A two-electron GaSb quantum dot in a magnetic field

Two electrons move in a continuous plane with ħω₀ = 1 meV of parabolic confinement and a perpendicular field of 1 T. GaSb is modelled by one band with m* = 0.041, dielectric constant 15.7 and |g*| = 9, taking 1 hartree = 27211.4 meV and μ_B = 0.057884 meV/T as exact. Is the ground state a singlet or a triplet?

Bounds on ε, on energies and on the fields at which levels change order are rounded outwards (lower ones down, upper ones up). Percentages come from the printed bounds.

In meV, ½ħω_c = 0.057884 × 1/0.041 = 1.41180, ħω = √(1² + 1.41180²) = 1.73008, and the effective hartree is 27211.4 × 0.041/15.7² = 4.52622. So the relative motion is p² + r²/4 + λ/r with λ = √(4.52622/1.73008) = 1.61746. If λ/r raises its lowest level of angular momentum m by ε, the energy is 1.73008(2 + m + ε) − 1.41180m, less 9 × 0.057884 × 1 = 0.52096 for the triplets of odd m. Only m ≥ 0 can win.

In the free state, Bazley gives ε ≥ min(λ/⟨r⟩, 2), and first order ε ≤ λ⟨r⟩/(2m + 1). The tangent 1/r ≥ 3/2a − r²/2a³ leaves an oscillator.
m | ⟨r⟩ | Bazley | a | tangent | first order
0 | √(π/2) | 1.290 | 1.8 | 1.3479 + 1(√0.4453 − 1), so 1.015 | 2.028
1 | (3/2)√(π/2) | 0.860 | 2.2 | 1.1028 + 2(√0.6962 − 1), so 0.771 | 1.014
2 | (15/8)√(π/2) | 0.688 | 2.6 | 0.9332 + 3(√0.8159 − 1), so 0.643 | 0.761
3 | (35/16)√(π/2) | 0.589 | 2.9 | 0.8366 + 4(√0.8674 − 1), so 0.561 | 0.634

Now let f be that state times n powers of r. Rayleigh–Ritz gives upper bounds, and the inner projection λ/r ≥ λ|g⟩⟨g|r|g⟩⁻¹⟨g|, on the functions g = (free Hamiltonian − energy)f, gives lower ones.
m | at λ = 0 | simple bounds | n = 8
0 | 3.460 | [5.691, 6.969] | [5.99366, 5.99367]
1 | 3.257 | [4.745, 5.012] | [4.88110, 4.88111]
2 | 4.097 | [5.287, 5.414] | [5.36468, 5.36469]
3 | 3.894 | [4.913, 4.991] | [4.96601, 4.96602]
The tangent at a = 3.2 puts m = 4 above 5.085 even with the Zeeman term, and rises by about 0.23 for each further m. So the ground state is the m = 1 triplet, with the m = 2 singlet 0.48357 to 0.48359 meV higher. Of the listed m, the simple bounds would leave m = 1 and 3 open.

The first five m have these energies at other fields, where a higher m may lie lower.
B (T) | ħω | λ | m = 0 | m = 1 | m = 2 | m = 3 | m = 4
0 | √(1 + 0²) = 1.000 | 2.127 | [3.801, 3.802] | [4.208, 4.209] | [4.953, 4.954] | [5.809, 5.810] | [6.714, 6.715]
0.25 | √(1 + 0.3530²) = 1.060 | 2.066 | [3.990, 3.991] | [3.945, 3.946] | [4.519, 4.520] | [4.947, 4.948] | [5.687, 5.688]
0.5 | √(1 + 0.7059²) = 1.224 | 1.923 | [4.492, 4.493] | [4.053, 4.054] | [4.543, 4.544] | [4.640, 4.641] | [5.312, 5.313]
1.5 | √(1 + 2.118²) = 2.342 | 1.390 | [7.733, 7.734] | [6.034, 6.035] | [6.614, 6.615] | [5.826, 5.827] | [6.682, 6.683]
2 | √(1 + 2.82361²) = 2.99546 | 1.229 | [9.529, 9.530] | [7.294, 7.295] | [8.017, 8.018] | [6.882, 6.883] | [7.925, 7.926]
3 | √(1 + 4.2354²) = 4.3519 | 1.020 | [13.126, 13.127] | [9.902, 9.903] | [10.974, 10.975] | [9.204, 9.205] | [10.675, 10.676]

These selected pairs of levels provably change order:
m | n | between (T) | width/upper end | time
0 and 1 | 2 | 0.213 and 0.230 | 7.4% | 0.28 s
0 and 1 | 3 | 0.22348 and 0.22355 | 0.031% | 0.25 s
0 and 1 | 4 | 0.22350 and 0.22351 | 0.0045% | 0.24 s
1 and 3 | 8 | 1.12318 and 1.12319 | 0.00089% | 0.27 s